Forces and potentials from energy bounds for ¹Σ⁺ and ³Σ⁺ in ON¹³⁺ at R = 1 bohr

Two electrons move in the continuum around fixed nuclei: O and N are a distance R apart, where R = 1. In atomic units Ĥ = h₁ + h₂ + 1/r₁₂, with h = −∇²/2 − 8/r_O − 7/r_N. Energies omit the nuclear repulsion, 56/1 = 56. The point group is C∞v, of whose rotations about the z axis only multiples of 45° are used to sort the states. In each of the sectors ¹Σ⁺ (totally symmetric) and ³Σ⁺, the levels are E₀ ≤ E₁ ≤ …, with each multiplet counted once. What does an enclosure of E₀ prove about the exact state?

Bounds are rounded outwards (lower ones and ρ down, upper ones up), and the factor 2λ + 2c − s is rounded up. Relative widths come from the printed numbers.

Certified lower bounds on the levels of h include −39.048 (1σ), −32.564 (2σ), −17.141 (3σ) and −13.199 (4σ). Their sums bound the levels of Ĥ, as the repulsion is positive. Bazley's projection, 1/r₁₂ ≥ (Q r₁₂ Q)⁻¹ with Q spanned by the pairs of 25 orbitals, restores part of it:

sector | some low configurations without repulsion | Bazley's E₀ ≥ | Bazley's E₁ ≥
¹Σ⁺ | (1σ)² −78.096, 1σ 2σ −71.612, (2σ)² −65.128 | −73.807 | −70.573
³Σ⁺ | 1σ 2σ −71.612, 1σ 3σ −56.189, 1σ 4σ −52.247 | −70.590 | −54.534

A normalized ψ of K correlated Gaussians has λ = ⟨Ĥ⟩ and r = (Ĥ − λ)ψ. Even with half its kinetic energy, h is certified to stay above −82. So with T the electrons' kinetic energy and any s > 0, Ĥ + c ≥ (T + s)/2 for c = 164 + s/2. Given ρ ≤ E₁ and μ ≥ ⟨r|(Ĥ + c)⁻¹|r⟩, the weighted Temple inequality bounds λ − E₀ by ε = μ(ρ + c)/(ρ − λ). Where Bazley's bound on E₀ is closer, ε is the distance to that. The part χ of ψ orthogonal to the exact state lies above ρ and has ⟨χ|Ĥ − E₀|χ⟩ ≤ ε, so ‖χ‖² ≤ b = ε/(ρ − λ) and ⟨χ|T|χ⟩ ≤ τ = 2ε + (2λ + 2c − s)b. By hydrogen's inequality ⟨χ|1/r|χ⟩ ≤ ‖χ‖‖∇χ‖, its 1/r₁₂ is at most √(bτ), and its Σ1/r over both electrons twice that. For an operator A ≥ 0, √⟨A⟩ obeys the triangle inequality, so the exact mean lies between the two values (√⟨ψ|A|ψ⟩ ± √⟨χ|A|χ⟩)², once the larger is divided by 1 − b. Each step is rounded outwards, with μ covering the rounding of λ, and each ± has one more unit in its last digit for the rounding of the root before it.

¹Σ⁺ has ρ = −70.58, s = 50 and c = 189. Some smaller bases give:

K | λ | μ | ε | b | τ | √(T in ψ) ± √τ | exact T
32 | −73.247 | 0.00338 | 0.151 | 0.0567 | 10.6 | 7.66 ± 3.27 | [19, 127]
64 | −73.2490 | 0.000236 | 0.0105 | 0.00394 | 0.737 | 7.662 ± 0.860 | [46, 73]

At K = 128 (7.2 s), λ = −73.249115 and μ = 1.45×10⁻⁵. Rounding up, ε = 0.000644, b = 0.000644/2.669115 = 0.000242, τ = 2·0.000644 + 181.51·0.000242 = 0.0453 and √(bτ) = 0.00332.

A | mean in ψ | its root ± √(bound in χ) | exact mean | relative width
T | 58.7077 | 7.662 ± 0.214 | [55.4, 62.1] | 11%
1/r₁₂ | 4.63355 | 2.1526 ± 0.0578 | [4.38, 4.89] | 11%
Σ1/r_O | 15.26349 | 3.9069 ± 0.0816 | [14.6, 16.0] | 9.2%
Σ1/r_N | 2.06892 | 1.4384 ± 0.0816 | [1.84, 2.32] | 23%

³Σ⁺ has ρ = −54.54, s = 50 and c = 189. Some smaller bases give:

K | λ | μ | ε | b | τ | √(T in ψ) ± √τ | exact T
16 | −70.546 | 0.0508 | 0.044 | 0.00275 | 0.603 | 7.505 ± 0.778 | [45, 69]
32 | −70.5662 | 0.00393 | 0.0238 | 0.00149 | 0.327 | 7.506 ± 0.573 | [48, 66]
64 | −70.56783 | 0.000270 | 0.00227 | 0.000142 | 0.0311 | 7.506 ± 0.178 | [53.6, 59.1]

At K = 128 (6.9 s), λ = −70.567934 and μ = 1.96×10⁻⁵. Rounding up, ε = 0.000165, b = 0.000165/16.027934 = 1.03×10⁻⁵, τ = 2·0.000165 + 186.87·1.03×10⁻⁵ = 0.00226 and √(bτ) = 0.000153.

A | mean in ψ | its root ± √(bound in χ) | exact mean | relative width
T | 56.34002 | 7.5060 ± 0.0477 | [55.6, 57.1] | 2.7%
1/r₁₂ | 1.02233 | 1.0111 ± 0.0125 | [0.997, 1.048] | 5.0%
Σ1/r_O | 9.00813 | 3.0014 ± 0.0176 | [8.90, 9.12] | 2.4%
Σ1/r_N | 7.98075 | 2.8250 ± 0.0176 | [7.88, 8.09] | 2.6%

The total energy E is E₀ ∈ [λ − ε, λ] plus the centres' own 56. The virial theorem gives the force on a uniform stretch, −R dE/dR = E + ⟨T⟩:

state | E | E + ⟨T⟩ | dE/dR | the frame tends to
¹Σ⁺ | [−17.2498, −17.2491] | [38.1502, 44.8509] | [−44.9, −38.1] | expand
³Σ⁺ | [−14.5681, −14.5679] | [41.0319, 42.5321] | [−42.6, −41.0] | expand

The exact means are ordered (with overlapping ones in braces) as follows.
T: {¹Σ⁺, ³Σ⁺}
1/r₁₂: ³Σ⁺ < ¹Σ⁺
Σ1/r_O: ³Σ⁺ < ¹Σ⁺
Σ1/r_N: ¹Σ⁺ < ³Σ⁺